Bounds from concavity in the Emery model on the Cu₂O₃ ladder

Spin-½ holes move on an infinite one-dimensional lattice with sites A, B, C, D and E in each cell. A and B are copper, and the rest oxygen. Each cell's bonds, with the far end's cell offset in brackets, are of three types:
  α (Cu–O): A–C, B–D, C–A(1), D–B(1), with t = 1
  β (Cu–O): A–E, B–E, with t = 1
  γ (O–O): C–E, D–E, C–E(1), D–E(1), with t = 0.5
Coordination numbers are 3 for A and B, 4 for C and D, and 6 for E.

  H = −Σ_bonds t T_ij + Σ_sites [U d_i + ε n_i],

with T_ij = Σ_σ (c†_iσ c_jσ + h.c.), n_i = n_i↑ + n_i↓ and d_i = n_i↑ n_i↓. Here U = 8, ε = 0 on A and B; U = 0, ε = 4 on C, D and E. There are n = 2/5 holes per site, or 2 per cell, and e is the ground-state energy per site. Let x = 8 be the value of U where it is not zero. What do energy bounds at other values of x prove about w = ⟨∂H/∂x⟩ per site, in any ground state at x = 8?

Bounds on e and w are rounded outwards (lower ones down, upper ones up). Gaps come from the printed numbers.

Here w = 0.4⟨d_i on A and B⟩, averaged over equivalent terms. The ground state at x = 8 is a trial state at any other x, so e(x) ≤ e(8) + (x − 8)w. A lower bound at a larger x therefore limits w from below, and one at a smaller x from above.

Lower bounds come from Anderson's argument. In a symmetry-averaged state equivalent terms have equal means, so one cell of H − μ Σ n_i has the same mean as any cluster operator h with the same total coefficient for each type of term. That mean is at least the lowest level of h over all particle numbers. The equivalent sites are A ~ B and C ~ D. The coefficients are optimized on the sites C0 A1 C1 E1, and then on A0 B0 C0 D0 E0 A1 B1 E1, in 2 s a point. Sites are named by position, so B1 is site B of cell 1. Upper bounds are from matrix-product states of bond dimension up to 56. The gap between the two is given relative to the energy that the upper bound gains over uncorrelated sites, filled at random so as to minimize just the on-site terms. These have energy 0.

At x = 8, with sites numbered from 1 as listed, the coefficients on four sites, at μ = 0.35, round to
  h = −4(T_12 + T_23)/2 − 2 T_24 − 2(T_14 + T_34)/2 + 16 d_2 + 7.3(n_1 + n_3)/2 + 3.65 n_4 − 0.7 n_2.
With 0, 1, 2, … holes the lowest levels are about 0.00, −2.978, −2.981, 0.67, 4.32, 9.25, 14.19, 20.33, 36.50. The proved minimum gives e ≥ [−2.9811 + 0.35 × 2]/5 ≥ −0.457. A separate certificate, not shown, has less rounded coefficients, and its own minimum over all particle numbers gives −0.456.

At x = 16, the coefficients on four sites, at μ = 0.79, round to
  h = −4(T_12 + T_23)/2 − 2 T_24 − 2(T_14 + T_34)/2 + 32 d_2 + 6.42(n_1 + n_3)/2 + 3.21 n_4 − 1.58 n_2.
The levels are about 0.00, −3.730, −3.734, −0.52, 2.69, 7.17, 11.68, 17.27, 48.10. The proved minimum gives e ≥ [−3.7345 + 0.79 × 2]/5 ≥ −0.431.

The table's other lower bounds, including all those on 8 sites, come from separate certificates that are not shown. Unless stated otherwise, what follows uses the better lower bound in each row.
x | lower bound, 4 sites | lower bound, 8 sites | upper bound | gap
0 | −0.586 | −0.471 | – | –
2 | −0.529 | −0.401 | – | –
4 | −0.493 | −0.376 | −0.332 | 13%
6 | −0.471 | −0.364 | – | –
8 | −0.456 | −0.357 | −0.321 | 11%
12 | −0.440 | −0.349 | – | –
16 | −0.431 | −0.345 | −0.314 | 9.9%
24 | −0.422 | −0.341 | – | –
32 | −0.417 | −0.338 | – | –

The chords from x = 8 are:
  to 0: w ≤ (−0.321 + 0.471)/8 ≤ 0.019
  to 2: w ≤ (−0.321 + 0.401)/6 ≤ 0.014
  to 4: w ≤ (−0.321 + 0.376)/4 ≤ 0.014
  to 6: w ≤ (−0.321 + 0.364)/2 ≤ 0.022
  to 12: w ≥ (−0.349 + 0.321)/4 ≥ −0.007
  to 16: w ≥ (−0.345 + 0.321)/8 ≥ −0.003
  to 24: w ≥ (−0.341 + 0.321)/16 ≥ −0.002
  to 32: w ≥ (−0.338 + 0.321)/24 ≥ −0.001
So −0.001 ≤ w ≤ 0.014, from x = 32 and 2. The trial state has 0.002 (uncertified). With four sites the range is −0.004 to 0.034. The short chord to 12 is not the best, and over so small a step the gap 0.036 amounts to 0.0090 in w. The lower limit adds nothing to the obvious w ≥ 0.

At x = 4 the best chords go to 32 and 2: w ≥ (−0.338 + 0.332)/28 ≥ −0.001 and w ≤ (−0.332 + 0.401)/2 ≤ 0.035, against 0.005 in the trial state.
At x = 16 the best chords go to 32 and 6: w ≥ (−0.338 + 0.314)/16 ≥ −0.002 and w ≤ (−0.314 + 0.364)/10 ≤ 0.005, against 0.0004 in the trial state.
These two ranges overlap, so they do not prove that w changes at all. Concavity also fills in the table: e(10) is at least the average of −0.357 and −0.349, so at least −0.353, and at most −0.321 + 2 × (0.014) ≤ −0.293.